An image state outside a dielectric in a parallel magnetic field

The image charge is 0.5, and its plane lies β = 1 behind the wall, so v = 0.125/(z + 1). In atomic units H = −½ d²/dz² + V on the continuum z > 0, with a hard wall at 0 and V = −v + 0.00005z², for B = 0.01 and an orbit centred on the wall. Enclose E, the lowest level.

Bounds are rounded outwards (lower ones down, upper ones up), and coefficients so as to lower each tangent and raise the parabola. Gaps and percentages come from the printed numbers.

Near 0, v ≈ 0.125 − 0.125z, and far out v ≈ 0.125/z − 0.125/z². Since V ≥ −0.125/z, the Coulomb level with no nodes, n = 1, gives E ≥ −0.125²/(2·1²) = −1/128. V is convex in 1/z, so it lies above its tangent at z = 7.4, 0.00644 − 0.1376/z. Hence E ≥ 0.00644 − 0.1376²/(2·1²) ≥ −0.00303. V is concave in z², so it lies below the parabola −0.01652 + 0.0001017z² that touches at z = 10. Its frequency is ω = √0.0002034, so E ≤ −0.01652 + 1.5ω ≤ 0.00488.

The positive function ψ = z (z + 64)^(42.88) exp(−0.735z) has
  Hψ/ψ = V − 0.2701125 + 0.065/z + 32.1868/(z + 64) − 897.9072/(z + 64)².
Interval arithmetic shows that this exceeds 0.0008 everywhere, so by Barta's theorem E does too.
Some values, each from the unrounded v:
z | z·v | V | tangent | parabola | Hψ/ψ
0.3 | 0.0288 | −0.0961 | −0.452 | −0.0165 | 0.134
0.9 | 0.0592 | −0.0657 | −0.146 | −0.0164 | 0.0191
2 | 0.0833 | −0.0415 | −0.0624 | −0.0161 | 0.00247
5 | 0.104 | −0.0196 | −0.0211 | −0.0140 | 0.00118
7 | 0.109 | −0.0132 | −0.0132 | −0.0115 | 0.00121
9 | 0.113 | −0.00845 | −0.00885 | −0.00828 | 0.00108
10 | 0.114 | −0.00636 | −0.00732 | −0.00635 | 0.00101
20 | 0.119 | 0.0140 | −4.40e-4 | 0.0242 | 0.00311
50 | 0.123 | 0.123 | 0.00369 | 0.238 | 0.0670

Temple's E ≥ ⟨H⟩ − variance/(ρ − ⟨H⟩) needs a floor ρ under all but one level. The tangent at z = 13, with n = 2, gives 0.02471 − 0.3275²/(2·2²) ≥ 0.0113. Counting nodes in a staircase below V gives ρ = 0.0241. The trial φ = z (1 + 0.23z)exp(−0.23z) has Hφ = z (0.07935 − 0.0060835z)exp(−0.23z) + Vφ, so ⟨H⟩ ≈ 0.011335714 − 0.015244356 + 0.005468539 = 0.001559897, the first term being kinetic, with variance 9.18e-6. Subtracting 9.18e-6/0.0225 gives E ≥ 0.00115.

Lehmann's and Ritz's bounds from z (1 + αz)exp(−αz), with a geometric sequence of α chosen afresh in each row. The moments (uncertified) are Ritz's, and the variance is that of the mixture with the highest Temple bound. Gaps are relative to the last ⟨v⟩.
functions | first α | ratio | ⟨z⟩ | ⟨v⟩ | variance | lower | upper | gap/⟨v⟩ | seconds, given the α
1 | 0.23 | – | 9.32 | 0.0152 | 9.2e-6 | 0.00115 | 0.00156 | 0.027 | 0.01
2 | 0.17 | 1.2 | 9.10 | 0.0154 | 4.9e-6 | 0.00124 | 0.00143 | 0.013 | 0.01
3 | 0.28 | 1.3 | 9.19 | 0.0151 | 1.3e-6 | 0.001342 | 0.001398 | 0.0037 | 0.02
5 | 0.2 | 1.2 | 9.12 | 0.0152 | 3.0e-7 | 0.001360 | 0.001373 | 8.6e-4 | 0.02
8 | 0.2 | 1.2 | 9.13 | 0.0152 | 1.3e-8 | 0.00136928 | 0.00136966 | 2.5e-5 | 0.03
12 | 0.2 | 1.2 | 9.13 | 0.0152 | 1.1e-9 | 0.001369564 | 0.001369610 | 3.0e-6 | 0.05
17 | 0.1 | 1.2 | 9.13 | 0.0152 | 1.4e-11 | 0.00136960453 | 0.00136960513 | 3.9e-8 | 0.07

So 0.00136960453 ≤ E ≤ 0.00136960513. Half of the variance comes from z < 21 with one function, and from z < 55 with 17. Relative to ⟨v⟩, the earlier lower bounds fall short of the best upper one by 60% (Coulomb), 29% (tangent) and 3.7% (Barta).

Varying β:
β | tangent | parabola | lower | upper
0.35 | −0.00437 | 0.00418 | −0.000568 | −0.000567
0.7 | −0.00362 | 0.00456 | 0.000585 | 0.000588
1 | −0.00303 | 0.00488 | 0.001369 | 0.001370
1.4 | −0.00238 | 0.00525 | 0.002227 | 0.002229
2.8 | −0.00058 | 0.0063 | 0.004326 | 0.004327